The one-dimensional soft-Coulomb model of [He–Li–H–H]³⁺

Four electrons on a continuous line repel by w(r) = 1/√(r² + 2.25), in atomic units. Fixed nuclei of charges 2, 3, 1 and 1 at x = −2.25, −0.75, 0.75 and 2.25 attract each with v(x) = −2/√((x + 2.25)² + 2.25) − 3/√((x + 0.75)² + 2.25) − 1/√((x − 0.75)² + 2.25) − 1/√((x − 2.25)² + 2.25). E is the lowest singlet, and E′ the lowest triplet. Nuclear repulsion is not included.

Bounds, including those on v and orbital energies, are rounded outwards (lower ones down, upper ones up). Gaps come from the printed numbers.

Cutting the line at ±11 with Neumann conditions can only lower E, and v ≥ −0.675 outside. With one, two, three or four electrons out there, their repulsion dropped and the rest bounded as below, the energy is at least −8.104 − 0.675 = −8.779, −6.193 − 2 × 0.675 = −7.543, −3.367 − 3 × 0.675 = −5.392 or −4 × 0.675 = −2.700. So a lower bound for |x| < 11 holds on the whole line, up to −8.779.

At the nuclei, v(−2.25) = −4/3 − 3/√4.5 − 1/√11.25 − 1/√22.5 = −3.257, v(−0.75) = −2/√4.5 − 2 − 1/√4.5 − 1/√11.25 = −3.712, v(0.75) = −2/√11.25 − 3/√4.5 − 2/3 − 1/√4.5 = −3.149 and v(2.25) = −2/√22.5 − 3/√11.25 − 1/√4.5 − 2/3 = −2.454. Inside the cuts, orbitals 1 to 4 have energies of at least −3.367, −2.753, −2.257, −1.825. Dropping w gives E ≥ −2 × 3.367 − 2 × 2.753 = −12.240.

A preliminary trial state gives E ≤ −9.59. Bazley's inequality w ≥ P[P(w + c)⁻¹P]⁻¹P − c holds for any projection P and shift c > 0. If P keeps the orbital products with energy under the cutoff −9.59 + 6c, all others stay at or above −9.59, and a finite matrix gives the bound. Projected singly, the pairs in the orbitals (1,1,2,2), even or odd under exchange, would trade means for harmonic means:
pair | number | ⟨w⟩ | 1/⟨1/(w + 0.15)⟩ − 0.15
(1,1) even | 1 | 0.551 | 0.532
(1,2) odd | 3 | 0.470 − 0.064 ≈ 0.406 | 0.387
(1,2) even | 1 | 0.470 + 0.064 ≈ 0.534 | 0.511
(2,2) even | 1 | 0.448 | 0.404
First order is about −12.240 + 0.551 + 3 × 0.406 + 0.534 + 0.448 ≈ −9.489. The cutoff −8.69 keeps 103 singlets and gives −9.600. The best trial state's main configurations in the first eight orbitals have these uncertified weights.
orbitals | energy | in that matrix's lowest state | in the best trial state
(1,1,2,2) | −2 × 3.367 − 2 × 2.753 = −12.240 | 0.8690 | 0.8679
(1,1,2,4) | −2 × 3.367 − 2.753 − 1.825 = −11.312 | 0.0730 | 0.0735
(1,2,2,3) | −3.367 − 2 × 2.753 − 2.257 = −11.130 | 0.0342 | 0.0345
(1,1,2,3) | −2 × 3.367 − 2.753 − 2.257 = −11.744 | 0.0130 | 0.0131
(1,1,3,3) | −2 × 3.367 − 2 × 2.257 = −11.248 | 0.0091 | 0.0091
(1,1,4,4) | −2 × 3.367 − 2 × 1.825 = −10.384 | 0.0003 | 0.0003
(1,2,3,3) | −3.367 − 2.753 − 2 × 2.257 = −10.634 | 0.0003 | 0.0003
all others | – | 0.0011 | 0.0013

Rayleigh–Ritz with walls at ±11 gives upper bounds, and gaps are relative to w's effect, 2.64.
c | cutoff | Neumann states | lower | upper | gap | time
0.15 | −8.69 | 103 | −9.6000 | −9.5977 | 0.087% | 0.29 s
0.3 | −7.79 | 256 | −9.59868 | −9.59796 | 0.027% | 0.45 s
0.7 | −5.39 | 1501 | −9.598128 | −9.598045 | 0.0031% | 3.7 s
So −9.598128 ≤ E ≤ −9.598045. Removing electrons in turn (the least spin is lowest, by Lieb–Mattis) leaves [He–Li–H–H]⁴⁺ in [−8.10328, −8.10322], costing 1.494765 to 1.494908, then [He–Li–H–H]⁵⁺ in [−6.19235, −6.19234], costing 1.91087 to 1.91094, then [He–Li–H–H]⁶⁺ in [−3.36680, −3.36679], costing 2.82554 to 2.82556.

The same method encloses the other state.
state | bound without w (inside the cuts) | main orbitals and weight | lower | upper | minus E
lowest triplet | −11.744 | (1,1,2,3), 86% | −9.30694 | −9.30667 | [0.291105, 0.291458]

Moving the four nuclei gives:
spacings | nuclear repulsion | that plus E | E′ − E
0.5, 0.5, 0.5 | 10w(0.5) + 5w(1) + 2w(1.5) = 10.0409 | [−0.87550, −0.87506] | [0.45424, 0.45514]
1, 1, 1 | 10w(1) + 5w(2) + 2w(3) = 8.1433 | [−2.16960, −2.16928] | [0.39066, 0.39228]
1.5, 1.5, 1.5 | 10w(1.5) + 5w(3) + 2w(4.5) = 6.6263942 | [−2.971734, −2.971650] | [0.291105, 0.291458]
2, 2, 2 | 10w(2) + 5w(4) + 2w(6) = 5.4938 | [−3.41983, −3.41924] | [0.19696, 0.19822]
3, 3, 3 | 10w(3) + 5w(6) + 2w(9) = 4.0091 | [−3.78115, −3.78028] | [0.07760, 0.07947]
The total falls at each step outwards.